Bounding H² instead of H: four Pauli strings on three qubits

Each site has a spin ½ with Pauli matrices X, Y, Z, and a string is a product of these. Enclose the lowest eigenvalue E₀ of
  (a) H = −3Y₃ − 2X₁Y₂ + 3Z₂X₃ + Z₂Y₃
  (b) H = 2Y₃ − 2X₁Y₂ + 2Z₂X₃ − 3Z₂Y₃
  (c) H = Y₃ − X₁Y₂ − Z₂X₃ + Z₂Y₃
  (d) H = −2Y₃ + X₁Y₂ − 2Z₂X₃ − 2Z₂Y₃

Bounds are rounded outwards (lower ones down, upper ones up). Percentages come from the rounded numbers as printed.

(a) A sum Σ aP of mutually anticommuting strings squares to Σ a², so it is at least −√(Σ a²). Splitting the terms into such groups,
  −2X₁Y₂ + Z₂Y₃ ≥ −√(4 + 1) = −√5
  3Z₂X₃ − 3Y₃ ≥ −√(9 + 9) = −3√2
and E₀ ≥ −3√2 − √5 ≥ −6.4788.

In H², only commuting pairs leave cross terms:
  2(−3Y₃)(−2X₁Y₂) = 12X₁Y₂Y₃
  2(−3Y₃)(Z₂Y₃) = −6Z₂
So H² = 23 + 12X₁Y₂Y₃ − 6Z₂.

Grouping again,
  −6Z₂ + 12X₁Y₂Y₃ ≤ √(36 + 144) = 6√5
Thus H² ≤ 23 + 6√5 and E₀ ≥ −6.0347.

For an upper bound, take the state (unnormalized, with Z = 1 on ↑):
  (2 + 3i)|↑↑↑⟩ − 4|↑↑↓⟩ − 6|↓↓↑⟩ + (−3 − 5i)|↓↓↓⟩ on sites 1, 2 and 3, with ⟨Y₃⟩ = 28/33, ⟨X₁Y₂⟩ = 76/99, ⟨Z₂X₃⟩ = −52/99, ⟨Z₂Y₃⟩ = −4/11
This gives ⟨H⟩ = −3·(28/33) − 2·(76/99) + 3·(−52/99) − 4/11 = −596/99 ≤ −6.0202.

Hence −6.0347 ≤ E₀ ≤ −6.0202, a gap of 0.24% of the trial energy's depth below the spectrum's mean (at 0). Numerically (uncertified) E₀ ≈ −6.0346, so the upper bound has over 99% of the slack.

(b) Grouping the terms,
  −2X₁Y₂ + 2Z₂X₃ − 3Z₂Y₃ ≥ −√(4 + 4 + 9) = −√17
  2Y₃ ≥ −2
and E₀ ≥ −2 − √17 ≥ −6.1232.

The cross terms are
  2(2Y₃)(−2X₁Y₂) = −8X₁Y₂Y₃
  2(2Y₃)(−3Z₂Y₃) = −12Z₂
So H² = 21 − 8X₁Y₂Y₃ − 12Z₂.

Grouping again,
  −12Z₂ − 8X₁Y₂Y₃ ≤ √(144 + 64) = 4√13
Thus H² ≤ 21 + 4√13 and E₀ ≥ −5.9517.

For an upper bound, take these blocks side by side:
  |↑⟩ − |↓⟩ on site 1, with ⟨X₁⟩ = −1
  (1 − 2i)|↑↑⟩ − 2|↑↓⟩ − 6|↓↑⟩ + (−2 + 6i)|↓↓⟩ on sites 2 and 3, with ⟨Y₂⟩ = −48/85, ⟨Y₃⟩ = −16/17, ⟨Z₂X₃⟩ = −28/85, ⟨Z₂Y₃⟩ = 64/85
A term's mean is the product of its parts' means in the blocks. This gives ⟨H⟩ = 2·(−16/17) − 2·(−1)·(−48/85) + 2·(−28/85) − 3·(64/85) = −504/85 ≤ −5.9294.

Hence −5.9517 ≤ E₀ ≤ −5.9294, a gap of 0.38% of the trial energy's depth below the spectrum's mean (at 0). Numerically E₀ ≈ −5.95166, so the upper bound has over 99% of the slack.

(c) Grouping the terms,
  −X₁Y₂ − Z₂X₃ + Z₂Y₃ ≥ −√(1 + 1 + 1) = −√3
  Y₃ ≥ −1
and E₀ ≥ −1 − √3 ≥ −2.7321.

The cross terms are
  2(Y₃)(−X₁Y₂) = −2X₁Y₂Y₃
  2(Y₃)(Z₂Y₃) = 2Z₂
So H² = 4 − 2X₁Y₂Y₃ + 2Z₂.

Grouping again,
  2Z₂ − 2X₁Y₂Y₃ ≤ √(4 + 4) = 2√2
Thus H² ≤ 4 + 2√2 and E₀ ≥ −2.6132.

For an upper bound, take the state:
  5|↑↑↑⟩ + (2 − 5i)|↑↑↓⟩ + (−1 + 2i)|↓↓↑⟩ + 2|↓↓↓⟩ on sites 1, 2 and 3, with ⟨Y₃⟩ = −58/63, ⟨X₁Y₂⟩ = 40/63, ⟨Z₂X₃⟩ = 8/21, ⟨Z₂Y₃⟩ = −2/3
This gives ⟨H⟩ = −58/63 − 40/63 − 8/21 − 2/3 = −164/63 ≤ −2.6031.

Hence −2.6132 ≤ E₀ ≤ −2.6031, a gap of 0.39% of the trial energy's depth below the spectrum's mean (at 0). Numerically E₀ ≈ −2.6131, so the upper bound has over 99% of the slack.

(d) Grouping the terms,
  X₁Y₂ − 2Z₂X₃ − 2Z₂Y₃ ≥ −√(1 + 4 + 4) = −3
  −2Y₃ ≥ −2
and E₀ ≥ −5.

The cross terms are
  2(−2Y₃)(X₁Y₂) = −4X₁Y₂Y₃
  2(−2Y₃)(−2Z₂Y₃) = 8Z₂
So H² = 13 − 4X₁Y₂Y₃ + 8Z₂.

Grouping again,
  8Z₂ − 4X₁Y₂Y₃ ≤ √(64 + 16) = 4√5
Thus H² ≤ 13 + 4√5 and E₀ ≥ −4.6845.

For an upper bound, start from the uniform mixture with Z₂ = Y₃ = 1. With c = cos θ and s = sin θ, U = exp(iθG/2) has U†PU = cP + i·sPG if P anticommutes with G. Apply U in turn for
  G = Z₃, c₁ = 15/17, s₁ = 8/17
  G = X₁X₂Y₃, c₂ = 15/17, s₂ = −8/17
Only products of the fixed strings have nonzero means in the starting state, so ⟨Y₃⟩ = c₁ = 15/17, ⟨X₁Y₂⟩ = c₁s₂ = −120/289, ⟨Z₂X₃⟩ = s₁ = 8/17, ⟨Z₂Y₃⟩ = c₁c₂ = 225/289. This gives ⟨H⟩ = −2·(15/17) − 120/289 − 2·(8/17) − 2·(225/289) = −1352/289 ≤ −4.6782.

Hence −4.6845 ≤ E₀ ≤ −4.6782, a gap of 0.13% of the trial energy's depth below the spectrum's mean (at 0). Numerically E₀ ≈ −4.68447, so the upper bound has over 99% of the slack.